Local energies for a lattice exciton on a graph of six sites and seven bonds

The bonds ⟨ij⟩ are 1–2, 2–3, 2–4, 2–5, 3–5, 4–5, 5–6. An electron hops with amplitude −t and a hole with −t′. They have energy U on the same site and V on bonded sites. Enclose the lowest eigenvalue E₀ for
  (a) t = 2; t′ = 2; U = −2; V = −1
  (b) t = 1; t′ = 3; U = −3; V = 0

Bounds are rounded outwards (lower ones down, upper ones up). Percentages come from the rounded numbers as printed.

(a) Let ψ depend on the particles' sites, in the order named. No off-diagonal element is positive, so by Perron–Frobenius some ground state is nonnegative and has every symmetry. Up to the site permutations (3 4) and (1 6)(2 5), the amplitudes (with their weights) are ψ₁ on [1,1] (2), ψ₂ on [1,2] (2), ψ₃ on [1,3] (4), ψ₄ on [1,5] (2), ψ₅ on [1,6] (2), ψ₆ on [2,1] (2), ψ₇ on [2,2] (2), ψ₈ on [2,3] (4), ψ₉ on [2,5] (2), ψ₁₀ on [2,6] (2), ψ₁₁ on [3,1] (4), ψ₁₂ on [3,2] (4), ψ₁₃ on [3,3] (2), ψ₁₄ on [3,4] (2). The weight w counts the configurations that share an amplitude. H is symmetric for the squared norm Σ wψ², and ⟨H⟩ = Σ wψ(Hψ)/Σ wψ². On the amplitudes, H acts as
  (Hψ)₁ = −2ψ₁ − 2ψ₂ − 2ψ₆
  (Hψ)₂ = −2ψ₁ − ψ₂ − 4ψ₃ − 2ψ₄ − 2ψ₇
  (Hψ)₃ = −2ψ₂ − 2ψ₄ − 2ψ₈
  (Hψ)₄ = −2ψ₂ − 4ψ₃ − 2ψ₅ − 2ψ₉
  (Hψ)₅ = −2ψ₄ − 2ψ₁₀
  (Hψ)₆ = −2ψ₁ − ψ₆ − 2ψ₇ − 2ψ₁₀ − 4ψ₁₁
  (Hψ)₇ = −2ψ₂ − 2ψ₆ − 2ψ₇ − 4ψ₈ − 4ψ₉ − 4ψ₁₂
  (Hψ)₈ = −2ψ₃ − 2ψ₇ − 3ψ₈ − 2ψ₉ − 2ψ₁₃ − 2ψ₁₄
  (Hψ)₉ = −2ψ₄ − 4ψ₇ − 4ψ₈ − ψ₉ − 2ψ₁₀ − 4ψ₁₂
  (Hψ)₁₀ = −2ψ₅ − 2ψ₆ − 2ψ₉ − 4ψ₁₁
  (Hψ)₁₁ = −2ψ₆ − 2ψ₁₀ − 2ψ₁₂
  (Hψ)₁₂ = −2ψ₇ − 2ψ₉ − 2ψ₁₁ − 3ψ₁₂ − 2ψ₁₃ − 2ψ₁₄
  (Hψ)₁₃ = −4ψ₈ − 4ψ₁₂ − 2ψ₁₃
  (Hψ)₁₄ = −4ψ₈ − 4ψ₁₂
The row sums are −6, −11, −6, −10, −4, −11, −18, −13, −17, −10, −6, −13, −10, −8, so E₀ ≥ −18 (Gershgorin).

For any positive ψ, the lowest level is a weighted average of the entry-by-entry ratios Hψ/ψ, as the overlap of ψ with that nonnegative ground state shows. So the least ratio is a lower bound (Barta), while ⟨H⟩ is an upper bound. ψ = (2, 3, 2, 3, 1, 3, 6, 4, 6, 3, 2, 4, 3, 3) gives Hψ = (−16, −33, −20, −28, −12, −33, −80, −52, −74, −28, −20, −52, −38, −32), with ratios of about −8, −11, −10, −9.33, −12, −11, −13.33, −13, −12.33, −9.33, −10, −13, −12.67, −10.67. The least gives E₀ ≥ −40/3 ≥ −13.3334, and ⟨H⟩ = (−64 − 198 − 160 − 168 − 24 − 198 − 960 − 832 − 888 − 168 − 160 − 832 − 228 − 192)/(8 + 18 + 16 + 18 + 2 + 18 + 72 + 64 + 72 + 18 + 16 + 64 + 18 + 18) = −2536/211 ≤ −12.0189.

ψ = (3, 7, 5, 6, 2, 7, 20, 13, 18, 6, 5, 13, 10, 9) gives Hψ = (−34, −85, −52, −74, −24, −85, −244, −163, −226, −74, −52, −163, −124, −104), with ratios of about −11.33, −12.14, −10.4, −12.33, −12, −12.14, −12.2, −12.54, −12.56, −12.33, −10.4, −12.54, −12.4, −11.56. The least gives E₀ ≥ −113/9 ≥ −12.5556, and ⟨H⟩ = (−204 − 1190 − 1040 − 888 − 96 − 1190 − 9760 − 8476 − 8136 − 888 − 1040 − 8476 − 2480 − 1872)/(18 + 98 + 100 + 72 + 8 + 98 + 800 + 676 + 648 + 72 + 100 + 676 + 200 + 162) = −5717/466 ≤ −12.2682.

Hence −12.5556 ≤ E₀ ≤ −12.2682, a gap of 2.8% of the trial energy's depth below the best unsymmetrized configuration (at −2). Numerically (uncertified) E₀ ≈ −12.2916, so the lower bound has 92% of the slack.

(b) Now
  (Hψ)₁ = −3ψ₁ − 3ψ₂ − ψ₆
  (Hψ)₂ = −3ψ₁ − 6ψ₃ − 3ψ₄ − ψ₇
  (Hψ)₃ = −3ψ₂ − 3ψ₄ − ψ₈
  (Hψ)₄ = −3ψ₂ − 6ψ₃ − 3ψ₅ − ψ₉
  (Hψ)₅ = −3ψ₄ − ψ₁₀
  (Hψ)₆ = −ψ₁ − 3ψ₇ − ψ₁₀ − 2ψ₁₁
  (Hψ)₇ = −ψ₂ − 3ψ₆ − 3ψ₇ − 6ψ₈ − 4ψ₉ − 2ψ₁₂
  (Hψ)₈ = −ψ₃ − 3ψ₇ − ψ₈ − 3ψ₉ − ψ₁₃ − ψ₁₄
  (Hψ)₉ = −ψ₄ − 4ψ₇ − 6ψ₈ − 3ψ₁₀ − 2ψ₁₂
  (Hψ)₁₀ = −ψ₅ − ψ₆ − 3ψ₉ − 2ψ₁₁
  (Hψ)₁₁ = −ψ₆ − ψ₁₀ − 3ψ₁₂
  (Hψ)₁₂ = −ψ₇ − ψ₉ − 3ψ₁₁ − 3ψ₁₂ − 3ψ₁₃ − 3ψ₁₄
  (Hψ)₁₃ = −2ψ₈ − 6ψ₁₂ − 3ψ₁₃
  (Hψ)₁₄ = −2ψ₈ − 6ψ₁₂
The row sums are −7, −13, −7, −13, −4, −7, −19, −10, −16, −7, −5, −14, −11, −8, so E₀ ≥ −19.

ψ = (1, 2, 2, 2, 1, 2, 5, 3, 4, 2, 1, 3, 3, 2) gives Hψ = (−11, −26, −15, −25, −8, −20, −63, −37, −52, −17, −13, −36, −33, −24), with ratios of about −11, −13, −7.5, −12.5, −8, −10, −12.6, −12.33, −13, −8.5, −13, −12, −11, −12. The least gives E₀ ≥ −13, and ⟨H⟩ = (−22 − 104 − 120 − 100 − 16 − 80 − 630 − 444 − 416 − 68 − 52 − 432 − 198 − 96)/(2 + 8 + 16 + 8 + 2 + 8 + 50 + 36 + 32 + 8 + 4 + 36 + 18 + 8) = −1389/118 ≤ −11.7711.

ψ = (3, 6, 4, 6, 2, 6, 19, 11, 15, 5, 4, 11, 10, 8) gives Hψ = (−33, −70, −47, −63, −23, −73, −229, −135, −185, −61, −44, −133, −118, −88), with ratios of about −11, −11.67, −11.75, −10.5, −11.5, −12.17, −12.05, −12.27, −12.33, −12.2, −11, −12.09, −11.8, −11. The least gives E₀ ≥ −37/3 ≥ −12.3334, and ⟨H⟩ = (−198 − 840 − 752 − 756 − 92 − 876 − 8702 − 5940 − 5550 − 610 − 704 − 5852 − 2360 − 1408)/(18 + 72 + 64 + 72 + 8 + 72 + 722 + 484 + 450 + 50 + 64 + 484 + 200 + 128) = −4330/361 ≤ −11.9944.

Hence −12.3334 ≤ E₀ ≤ −11.9944, a gap of 3.8% of the trial energy's depth below the best unsymmetrized configuration (at −3). Numerically E₀ ≈ −12.0177, so the lower bound has 93% of the slack.